Ground-state bootstrap of two planar rotors with nematic coupling

The angles φⱼ have period 2π, and nⱼ = −i ∂/∂φⱼ has no cut-off. H = n₁² + n₂² + V, with
  V = −2 cos φ₁ + 2 cos φ₂ + 3 cos(φ₁ − φ₂) − 6 cos(2φ₁ − 2φ₂).
Bound the ground energy E₀ on both sides.

Bounds, including derived ones, are rounded outwards (lower ones down, upper ones up). Gaps and growth factors come from the printed numbers, and keep two significant digits.

The ground state is invariant under (φ₁, φ₂) → (−φ₁, −φ₂) and (φ₁, φ₂) → (φ₂ + π, φ₁ + π). For an angle θ, write i[H, θ] = 2κm with [θ, m] = i, and V′ = i[m, V]. The stationarity of m sin tθ is the recursion 2κt⟨m cos tθ m⟩ = ⟨V′ sin tθ⟩ − ½κt³⟨cos tθ⟩. For instance, at t = 1:
  θ = 2φ₁ − 2φ₂: κ = 8, m = 0.25n₁ − 0.25n₂, V′ = 0.5 sin φ₁ + 0.5 sin φ₂ − 1.5 sin(φ₁ − φ₂) + 6 sin(2φ₁ − 2φ₂)
    ⟨m cos θ m⟩ = (12 − 3⟨cos(φ₁ − φ₂)⟩ − ⟨cos(2φ₁ − φ₂)⟩ + ⟨cos(φ₁ − 2φ₂)⟩ − 16⟨cos(2φ₁ − 2φ₂)⟩ − ⟨cos(3φ₁ − 2φ₂)⟩ + ⟨cos(2φ₁ − 3φ₂)⟩ + 3⟨cos(3φ₁ − 3φ₂)⟩ − 12⟨cos(4φ₁ − 4φ₂)⟩)/64
  θ = φ₁: κ = 1, m = n₁, V′ = 2 sin φ₁ − 3 sin(φ₁ − φ₂) + 12 sin(2φ₁ − 2φ₂)
    ⟨m cos θ m⟩ = 0.5 − 0.25⟨cos φ₁⟩ − 0.75⟨cos φ₂⟩ − 0.5⟨cos 2φ₁⟩ + 0.75⟨cos(2φ₁ − φ₂)⟩ + 3⟨cos(φ₁ − 2φ₂)⟩ − 3⟨cos(3φ₁ − 2φ₂)⟩
  θ = φ₁ − φ₂: κ = 2, m = 0.5n₁ − 0.5n₂, V′ = sin φ₁ + sin φ₂ − 3 sin(φ₁ − φ₂) + 12 sin(2φ₁ − 2φ₂)
    ⟨m cos θ m⟩ = −0.375 − 0.125⟨cos φ₁⟩ + 0.125⟨cos φ₂⟩ + 1.25⟨cos(φ₁ − φ₂)⟩ − 0.125⟨cos(2φ₁ − φ₂)⟩ + 0.125⟨cos(φ₁ − 2φ₂)⟩ + 0.375⟨cos(2φ₁ − 2φ₂)⟩ − 1.5⟨cos(3φ₁ − 3φ₂)⟩

For a real periodic F, H is the local energy ε = (H exp F)/exp F plus a positive form in the operators ∂ⱼ − ∂ⱼF. Take
  F = 0.9 cos φ₁ − 0.9 cos φ₂ − 1.5 cos(φ₁ − φ₂) + 0.1 cos(2φ₁ − 2φ₂)
  ∂₁F = −0.9 sin φ₁ + 1.5 sin(φ₁ − φ₂) − 0.2 sin(2φ₁ − 2φ₂)
  ∂₂F = 0.9 sin φ₂ − 1.5 sin(φ₁ − φ₂) + 0.2 sin(2φ₁ − 2φ₂)
  ε = −3.1 − 2.45 cos φ₁ + 2.45 cos φ₂ + 0.405 cos 2φ₁ + 0.6 cos(φ₁ − φ₂) + 0.405 cos 2φ₂ − 1.17 cos(2φ₁ − φ₂) + 1.17 cos(φ₁ − 2φ₂) − 2.95 cos(2φ₁ − 2φ₂) + 0.18 cos(3φ₁ − 2φ₂) − 0.18 cos(2φ₁ − 3φ₂) − 0.6 cos(3φ₁ − 3φ₂) + 0.04 cos(4φ₁ − 4φ₂)
A sum of squares proves ε ≥ −7.61, so E₀ ≥ −7.61. With more harmonics,
  F = 0.92 cos φ₁ − 0.92 cos φ₂ − 1.49 cos(φ₁ − φ₂) + 0.01 cos(2φ₁ − φ₂) − 0.01 cos(φ₁ − 2φ₂) + 0.13 cos(2φ₁ − 2φ₂)
  ε = −3.1346 − 2.3983 cos φ₁ + 2.3983 cos φ₂ + 0.4324 cos 2φ₁ + 0.0004 cos(φ₁ + φ₂) + 0.758 cos(φ₁ − φ₂) + 0.4324 cos 2φ₂ − 1.0816 cos(2φ₁ − φ₂) + 1.0816 cos(φ₁ − 2φ₂) + 0.0184 cos(3φ₁ − φ₂) − 2.7583 cos(2φ₁ − 2φ₂) + 0.0184 cos(φ₁ − 3φ₂) + 0.1945 cos(3φ₁ − 2φ₂) − 0.1945 cos(2φ₁ − 3φ₂) + 0.00025 cos(4φ₁ − 2φ₂) − 0.7752 cos(3φ₁ − 3φ₂) + 0.00025 cos(2φ₁ − 4φ₂) + 0.0078 cos(4φ₁ − 3φ₂) − 0.0078 cos(3φ₁ − 4φ₂) + 0.0676 cos(4φ₁ − 4φ₂)
Now ε ≥ −7.49, so E₀ ≥ −7.49.

At level L, an operator O combines products of up to L of V's exponentials, and of up to L − 1 with one nⱼ. Every state has ⟨O†O⟩ ≥ 0, and the ground state is stationary and has ⟨O†[H, O]⟩ ≥ 0 too. The least and greatest ⟨H⟩ that they allow bound E₀, by exactly checked semidefinite duals. The gap is from the lower bound to the best trial energy, relative to the zero-point energy, E₀ − min V ≈ 5.76.

L | operators | lower, from ⟨O†O⟩ alone | lower | upper | gap | seconds
1 | 11 | −7.35 | −7.314 | none | 0.013 | 0.1
2 | 45 | −7.2436 | −7.24212 | 0.44 | 8.7×10⁻⁵ | 0.4
3 | 109 | −7.24184 | −7.241637 | −1.91 | 2.8×10⁻⁶ | 4

Trial states give E₀ ≤ −6.31 (a product state) and E₀ ≤ −7.241621 (all |nⱼ| ≤ 15). With constraints left out at level 2:

restriction | lower | distance from the best trial energy grows by
only multiples of one term's angle | −7.24245 | ×1.7
⟨O†[H, O]⟩ ≥ 0 only at level 1, stationarity kept | −7.2435 | ×3.8
no product of two exponentials | −7.2453 | ×7.4
no new operator uses φ₁ or φ₂ | −7.295 | ×110
no new operator uses φ₁ − φ₂ | −7.24238 | ×1.5

The constraints bound other means too. The last two columns are uncertified.

mean of | certified at level 2, with ⟨H⟩ ≤ the trial energy | an optimum of ⟨O†O⟩ ≥ 0 at level 1 | product state
cos(2φ₁ − 2φ₂) | [0.62796, 0.62823] | 0.68 | 0.50
cos(φ₁ − φ₂) | [−0.88796, −0.88753] | −0.77 | −0.84
cos φ₂ | [−0.84750, −0.84703] | −0.80 | −0.92
n₁² | [1.2888, 1.2907] | 1.09 | 1.41
n₁n₂ | [−0.8309, −0.8292] | −0.72 | 0 within 10⁻⁴

O = −sin φ₁ + sin φ₂ has zero mean, ⟨O[H, O]⟩ ≤ 1.518 and ⟨O²⟩ ≥ 0.787, so E₁ − E₀ ≤ 1.929 (diagonalization gives 1.836). Second-order perturbation theory gives −8.50, which is provably too low. The harmonic approximation min V + ½Σω, with min V ≈ −13 and ω ≈ 2, 10.58, gives −6.71, which is provably too high.